Ten spin-polarized electrons on Haldane's sphere at 2l = 18 with V₁ and V₃ repulsion

N = 10 spin-polarized electrons share the 19 orbitals of one Landau level on a sphere, a finite shell with l = 9. That is the value 2l = 2 N − 2 of the composite-fermion liquid ν = 1/2 state. With n_m the number of pairs of angular momentum 2l − m (m odd), and Haldane's pseudopotentials V_m as coefficients,
H = n₁ + 0.25 n₃.
Bound the ground-state energy E.

Bounds are rounded outwards (lower ones down, upper ones up), and the certificate's constant down. Gaps come from the printed numbers, and the shares of the excess are rounded to sum to 100%.

The 9 numbers n_m ≥ 0 sum to 45. Spread evenly over the pair states they give 11.25, the mean energy of all 92,378 states. The occupations 1100001111110000011 of the L_z orbitals give E ≤ 8.85. An unrestricted determinant (0.2 s) gives E ≤ 8.57. The best vector in 2,934 occupation states (0.2 s) gives E ≤ 7.69. Gaps to the best upper bound are given as shares of the 3.56 gained below that mean.

Minimizing ⟨H⟩ over mean n_m, under conditions that every state obeys, bounds E from below. The rank-k density multipole has the square G_k = 10 + 2 Σ R_k(m) n_m ≥ 0, where the 6j symbol in R_k(m) = 19(−1)^m{9 9 18−m; 9 9 k} makes it a polynomial in x = (18 − m)(19 − m)/180 − 1: R₁ = x, R₂ = (180 x² + x − 60)/119. The nine holes form h_m = n_m − (1/19) w_m ≥ 0 pairs in a channel of w_m states, so n₁ ≥ 35/19, n₃ ≥ 31/19, n₅ ≥ 27/19 and so on.
The G_k with k ≤ 1 leave the bound at the trivial 0.
With G₁ and G₂ alone, the minimum 3.71 has n₃ ≈ 14.88, n₅ = 575/29 and n₁₇ = 175/17, where R₂ ≈ −0.333, −0.504, 0.967 and G₁ = G₂ = 0. Dually, with rounded multipliers, every V_m ≥ 0.1891 + 0.5705 R₁ + 0.3879 R₂, and Σ R_k n_m ≥ −5, so E ≥ 45·0.1891 − 5·0.9584 ≥ 3.71.
With G₁, …, G₃ alone, the minimum 6.37 has n₁ ≈ 1.12, n₃ ≈ 21.00, n₅ ≈ 4.25 and n₁₁ ≈ 18.63, where R₃ ≈ −0.177, −0.424, −0.031, 0.228 and G₁ = G₂ = G₃ = 0. Dually, again with rounded multipliers, every V_m ≥ 0.3373 + 0.7913 R₁ + 0.6680 R₂ + 0.3027 R₃, so E ≥ 45·0.3373 − 5·1.7620 ≥ 6.36.
With G₁, …, G₄ alone, the minimum 6.41 has n₁ ≈ 2.10, n₃ ≈ 17.24, n₅ ≈ 8.29, n₁₁ ≈ 14.94 and n₁₃ ≈ 2.42, where R₄ ≈ −0.422, −0.029, 0.383, −0.432, −0.139 and G₁ = G₂ = G₃ = G₄ = 0.
With G₁, …, G₁₀ alone, the minimum 6.44 has n₁ ≈ 2.85, n₃ ≈ 14.39, n₅ ≈ 11.35, n₁₁ ≈ 12.14 and n₁₃ ≈ 4.27, where R₉ ≈ −0.063, −0.359, 0.264, −0.173, −0.126 and G₁ = G₂ = G₃ = G₉ = 0.
Each row gives the bound, and the multipole that its minimum violates most, both from unrounded n_m.
conditions | E ≥ | gap | worst multipole | time
G_k, k ≤ 1 | 0.00 | 216% | G₂ = −31 | <1 ms
G_k, k ≤ 2 | 3.71 | 112% | G₃ = −23 | <1 ms
G_k, k ≤ 3 | 6.37 | 37% | G₉ = −9.4 | <1 ms
G_k, k ≤ 4 | 6.41 | 36% | G₉ = −4.1 | <1 ms
G_k, k ≤ 5 | 6.41 | 36% | G₉ = −4.1 | <1 ms
G_k, k ≤ 6 | 6.41 | 36% | G₉ = −4.1 | 1 ms
G_k, k ≤ 8 | 6.41 | 36% | G₉ = −4.1 | 2 ms
G_k, k ≤ 10 | 6.44 | 35% | G₁₂ = −2.0 | 2 ms
G_k, k ≤ 12 | 6.47 | 34% | all ≥ 0 | 2 ms
all G_k, holes | 6.54 | 32% | all ≥ 0 | 5 ms

A rounded certificate for the full linear program subtracts
0.3912 G₁ + 0.3346 G₂ + 0.1442 G₃ + 0.0075 G₉ + 0.013 G₁₂ + 0.0368 h₇ + 0.0285 h₁₅ + 0.0583 h₁₇
from H, leaving the constant −8.8408 and pair energies ≥ 0.3417. So E ≥ 45·0.3417 − 8.8408 ≥ 6.53. The best trial state's excess of 1.16 over that sits, by unrounded values, in G₃ (40%), G₂ (29%), h₇ (13%), G₁₂ (5%), G₁ (4%) and h₁₅ (4%), with the other 5% in smaller terms. The unrounded certificate, which isn't printed, proves the stronger 6.54.

For cubic O, O†O + OO† has no three-body part, so it constrains the n_m too. Its positivity for O = a†a†a† (T1: 23 blocks up to 3×3, 50 ms) gives 7.19 (gap 14%). Adding O = a†a†a (T2: 27 blocks up to 9×9, 0.1 s) gives 7.40 (gap 8.1%). In all, 7.40 ≤ E ≤ 7.69, with the lower bound from the run with T2, whose own certificate isn't printed.

The mean n_m at each optimum, and the structure factor from all the unrounded n_m (uncertified):
m | x | spread evenly | linear program | + T1, T2 | best trial
1 | 0.70 | 9.21 | 2.85 | 4.01 | 4.64
3 | 0.33 | 8.16 | 14.76 | 13.57 | 12.17
5 | 0.01 | 7.11 | 9.94 | 7.17 | 7.37
7 | −0.27 | 6.05 | 1.21 | 3.89 | 5.14
9 | −0.50 | 5.00 | 1.35 | 4.95 | 5.15
11 | −0.69 | 3.95 | 9.93 | 5.66 | 4.72
13 | −0.83 | 2.89 | 4.43 | 3.82 | 3.36
15 | −0.93 | 1.84 | 0.37 | 1.66 | 1.81
17 | −0.99 | 0.79 | 0.16 | 0.27 | 0.64
G_k/10 for k = 1, …, 12, linear program: 0, 0, 0, 0.48, 2.68, 0.68, 0.38, 1.05, 0, 0.09, 0.26, 0.
+ T1, T2: 0.00, 0.10, 0.23, 0.57, 1.77, 1.05, 0.67, 0.42, 0.25, 0.17, 0.27, 0.39.
Best trial: 0.01, 0.10, 0.32, 0.74, 1.37, 1.02, 0.67, 0.45, 0.32, 0.28, 0.32, 0.42.

With the same H and other fluxes:
2l | E ≥ | E ≤
16 | 9.11 | 9.51
17 | 8.21 | 8.52
18 | 7.40 | 7.69
19 | 6.65 | 6.94
The cusp E(17) + E(19) − 2E(18) lies between −0.52 and 0.66, which leaves its sign open.